Density-matrix bounds for phosphinoacetylene (H₂PCCH) as the orbital space grows

The model geometry is Cs, with these bond lengths in Å: C1–C2 1.22; C2–P 1.77; C1–H1 1.07; P–H2, P–H3 1.41. Angles: C2–C1–H1 180°, C1–C2–P 180°, H2–P–C2 99°, H2–P–H3 95°. H(M) is the Coulomb Hamiltonian of 10 electrons in the 5 highest filled orbitals of restricted Hartree–Fock/cc-pVDZ and the first M − 5 of their MP2 natural virtual orbitals, with 10 inner orbitals (9 a′, 1 a″) kept full. This finite model is defined by its integrals in double precision, and its lower bounds say nothing about the continuum.

Orbitals (Cs labels; main atomic weights; outer means beyond the valence shells):
1 (a′): σ(C2–P); P 3p 33%, C2 2p 29%, H2/H3 1s 18%
2 (a″): σ(P–H); H2/H3 1s 46%, P 3p 44%
3 (a′): π(C1–C2, C2–P); C2 2p 36%, P 3p 32%, C1 2p 24%
4 (a″): π(C1–C2); C2 2p 46%, C1 2p 45%
5 (a′): mixed; P 3p 41%, C1 2p 28%, C2 2p 15%
6 (a′): π*(C1–C2); C2 2p 48%, C1 2p 47%
7 (a″): π*(C1–C2); C1 2p 51%, C2 2p 44%
8 (a′): σ*(C2–P); P 3p 56%, C2 2p 16%
9 (a″): σ*(P–H); P 3p 52%, H2/H3 1s 37%
10 (a′): outer

E(M) is its lowest singlet eigenvalue, in millihartree (mEh) from the Hartree–Fock determinant Φ, at −418.1458 hartree. How tight are the lower bounds at M = 7, 8, 9 and 10, and does a bound for one space hold in the next?

Energy bounds are rounded outwards (lower ones down, upper ones up), and the tabulated MP2, CCSD and CCSD(T) energies towards E. The gaps and percentages that follow come from the printed numbers.

⟨H⟩ is linear in the one- and two-electron density matrices (the moments), so its minimum under conditions that every state obeys is a lower bound, here certified in interval arithmetic. The minimizing moments are called the optimum. With annihilators a, occupations n = a†a and their total N, ⟨B†B⟩ ≥ 0 for any linear combination B of monomials aa (D), a†a† (Q) or a†a (G). For aaa (T1) or a†aa (T2), the three-electron terms cancel in ⟨B†B + BB†⟩ ≥ 0. The moments are spin-invariant, and obey the sum rules ⟨X(N − 10)⟩ = ⟨XS_z⟩ = 0 for X = 1 or a†a.

The MP2 occupations of orbitals 6 to 10 are 0.046, 0.045, 0.018, 0.018, 0.010. Full CI gives the trial states Ψ, which are numerically exact.
M | determinants | totally symmetric singlet functions | distinct moments | E ≤
7 | C(7,5)² = 441 | 104 | 353 | −66.434
8 | C(8,5)² = 3,136 | 606 | 583 | −79.939
9 | C(9,5)² = 15,876 | 2,676 | 906 | −93.652
10 | C(10,5)² = 63,504 | 9,772 | 1,358 | −104.68

Lower bounds, each with its gap over the correlation energy −E(M) and its seconds (– was not run):
M | DQ | DQG | DQG+T1 | DQG+T1+T2
7 | −243.0 (266%, 0.04) | −68.58 (3.2%, 0.1) | −68.029 (2.4%, 0.2) | −67.023 (0.89%, 1.4)
8 | −343 (329%, 0.1) | −85.13 (6.5%, 0.2) | −82.81 (3.6%, 0.5) | −80.608 (0.84%, 4.0)
9 | −933 (896%, 0.4) | −106.86 (14%, 0.5) | −99.57 (6.3%, 1.2) | −94.506 (0.91%, 11)
10 | −1335 (1175%, 0.8) | −123.61 (18%, 1.2) | −112.71 (7.7%, 2.9) | –

At M = 7 (moments are uncertified), the DQG optimum violates T1, for example on orbitals 2 [σ(P–H)], 4 [π(C1–C2)] and 6, 7 [π*(C1–C2)]. Take B₁ = a₇↑a₆↓a₂↑, B₂ = a₇↑a₆↑a₄↓ and B₃ = a₇↑a₆↓a₄↑ (braces are anticommutators).
rounded mean of | Ψ | DQG
{B₁†, B₁} = n₂↑n₆↓n₇↑ + (1−n₂↑)(1−n₆↓)(1−n₇↑) = 1 − n₂↑ − n₆↓ − n₇↑ + n₂↑n₆↓ + n₂↑n₇↑ + n₆↓n₇↑ | 0.00909 | 0.01042
{B₂†, B₂} = n₄↓n₆↑n₇↑ + (1−n₄↓)(1−n₆↑)(1−n₇↑) | 0.00651 | 0.00648
{B₃†, B₃} = n₄↑n₆↓n₇↑ + (1−n₄↑)(1−n₆↓)(1−n₇↑) | 0.00203 | 0.00270
{B₁†, B₂} = [n₇↑ + (1−n₇↑)]a†₂↑a†₆↓a₆↑a₄↓ = a†₂↑a†₆↓a₆↑a₄↓ | 0.00073 | 0.00097
{B₁†, B₃} = [n₆↓n₇↑ − (1−n₆↓)(1−n₇↑)]a†₂↑a₄↑ = −(1 − n₆↓ − n₇↑)a†₂↑a₄↑ | −0.00189 | −0.00205
{B₂†, B₃} = [n₇↑ + (1−n₇↑)]a†₄↓a†₆↑a₆↓a₄↑ = a†₄↓a†₆↑a₆↓a₄↑ | 0.00299 | 0.00395
For B = B₁ − 2B₂ + 3B₃, the last column gives ⟨B†B + BB†⟩ = 0.01042 + 4×0.00648 + 9×0.00270 − 4×0.00097 − 6×0.00205 − 12×0.00395 = −0.00294, against 0.00326 in Ψ. Alone, this 3×3 block gains next to nothing.

At M = 7, the DQG optimum violates T2, for example on orbitals 3 [π(C1–C2, C2–P)], 4 [π(C1–C2)], 5 [mixed] and 6, 7 [π*(C1–C2)]. Take B₁ = a†₄↓a₇↑a₃↑, B₂ = a†₄↓a₇↑a₅↑ and B₃ = a†₇↓a₇↑a₆↑.
rounded mean of | Ψ | DQG
{B₁†, B₁} = n₃↑(1−n₄↓)n₇↑ + (1−n₃↑)n₄↓(1−n₇↑) = n₄↓ − n₃↑n₄↓ + n₃↑n₇↑ − n₄↓n₇↑ | 0.02624 | 0.02913
{B₂†, B₂} = (1−n₄↓)n₅↑n₇↑ + n₄↓(1−n₅↑)(1−n₇↑) | 0.02548 | 0.02829
{B₃†, B₃} = n₆↑n₇↑(1−n₇↓) + (1−n₆↑)(1−n₇↑)n₇↓ | 0.00662 | 0.00629
{B₁†, B₂} = [(1−n₄↓)n₇↑ − n₄↓(1−n₇↑)]a†₃↑a₅↑ = −(n₄↓ − n₇↑)a†₃↑a₅↑ | 0.00722 | 0.00827
{B₁†, B₃} = [n₇↑ + (1−n₇↑)]a†₃↑a†₇↓a₆↑a₄↓ = a†₃↑a†₇↓a₆↑a₄↓ | 0.01038 | 0.01142
{B₂†, B₃} = [n₇↑ + (1−n₇↑)]a†₅↑a†₇↓a₆↑a₄↓ = a†₅↑a†₇↓a₆↑a₄↓ | 0.00992 | 0.01104
For B = B₁ + B₂ − 3B₃, the last column gives ⟨B†B + BB†⟩ = 0.02913 + 0.02829 + 9×0.00629 + 2×0.00827 − 6×0.01142 − 6×0.01104 = −0.00419, against 0.00394 in Ψ. Alone, this 3×3 block gives E ≥ −68.53, closing 2.3% of the gap.

At M = 8, the DQG optimum violates T1, for example on orbitals 1 [σ(C2–P)], 3 [π(C1–C2, C2–P)], 5 [mixed] and 8 [σ*(C2–P)]. Take B₁ = a₈↑a₃↑a₁↑ and B₂ = a₈↑a₅↑a₁↑.
rounded mean of | Ψ | DQG
{B₁†, B₁} = n₁↑n₃↑n₈↑ + (1−n₁↑)(1−n₃↑)(1−n₈↑) = 1 − n₁↑ − n₃↑ − n₈↑ + n₁↑n₃↑ + n₁↑n₈↑ + n₃↑n₈↑ | 0.0030 | 0.0024
{B₂†, B₂} = n₁↑n₅↑n₈↑ + (1−n₁↑)(1−n₅↑)(1−n₈↑) | 0.0019 | 0.0011
{B₁†, B₂} = [n₁↑n₈↑ − (1−n₁↑)(1−n₈↑)]a†₃↑a₅↑ = −(1 − n₁↑ − n₈↑)a†₃↑a₅↑ | 0.0019 | 0.0023
In the last column the cross term's size exceeds the Cauchy–Schwarz limit √(0.0024×0.0011) = 0.0016. For B = B₁ − B₂, ⟨B†B + BB†⟩ = 0.0024 + 0.0011 − 2×0.0023 = −0.0011, against 0.0011 in Ψ. Alone, this 2×2 block gives E ≥ −85.04, closing 1.7% of the gap.

At M = 8, the DQG optimum violates T2, for example on orbitals 1 [σ(C2–P)], 4 [π(C1–C2)], 7 [π*(C1–C2)] and 8 [σ*(C2–P)]. Take B₁ = a†₄↓a₇↑a₁↑ and B₂ = a†₁↓a₈↑a₁↑.
rounded mean of | Ψ | DQG
{B₁†, B₁} = n₁↑(1−n₄↓)n₇↑ + (1−n₁↑)n₄↓(1−n₇↑) = n₄↓ − n₁↑n₄↓ + n₁↑n₇↑ − n₄↓n₇↑ | 0.0220 | 0.0219
{B₂†, B₂} = n₁↑(1−n₁↓)n₈↑ + (1−n₁↑)n₁↓(1−n₈↑) | 0.0009 | 0.0003
{B₁†, B₂} = −[n₁↑ + (1−n₁↑)]a†₁↓a†₇↑a₈↑a₄↓ = −a†₁↓a†₇↑a₈↑a₄↓ | −0.0022 | −0.0044
In the last column the cross term's size exceeds the Cauchy–Schwarz limit √(0.0219×0.0003) = 0.0026. For B = B₁ + 4B₂, ⟨B†B + BB†⟩ = 0.0219 + 16×0.0003 − 8×0.0044 = −0.0085, against 0.0188 in Ψ. Alone, this 2×2 block gives E ≥ −85.09, closing 0.8% of the gap.

The best bounds enclose the fall in E at each step. The last two columns name the first trial state that lies below the smaller space's lower bound.
step | at least | at most | undercuts DQG | undercuts DQ
7 → 8 | −67.023 − (−79.939) = 12.916 | −66.434 − (−80.608) = 14.174 | M = 8 | none here
8 → 9 | −80.608 − (−93.652) = 13.044 | −79.939 − (−94.506) = 14.567 | M = 9 | none here
9 → 10 | −94.506 − (−104.68) = 10.174 | −93.652 − (−112.71) = 19.058 | none here | none here
So a bound does not carry over: the best one for M = 7, 8 or 9 is provably false in the next space.

Floating-point approximations, and the side of E(M) on which the bounds put them:
M | MP2 | CCSD | CCSD(T)
7 | −54.3 above | −65.72 above | −65.78 above
8 | −66.0 above | −79.00 above | −79.18 above
9 | −75.5 above | −92.56 above | −92.86 above
10 | −86.5 above | −103.29 above | −103.80 above
With all 46 virtual orbitals, MP2 gives −207.4.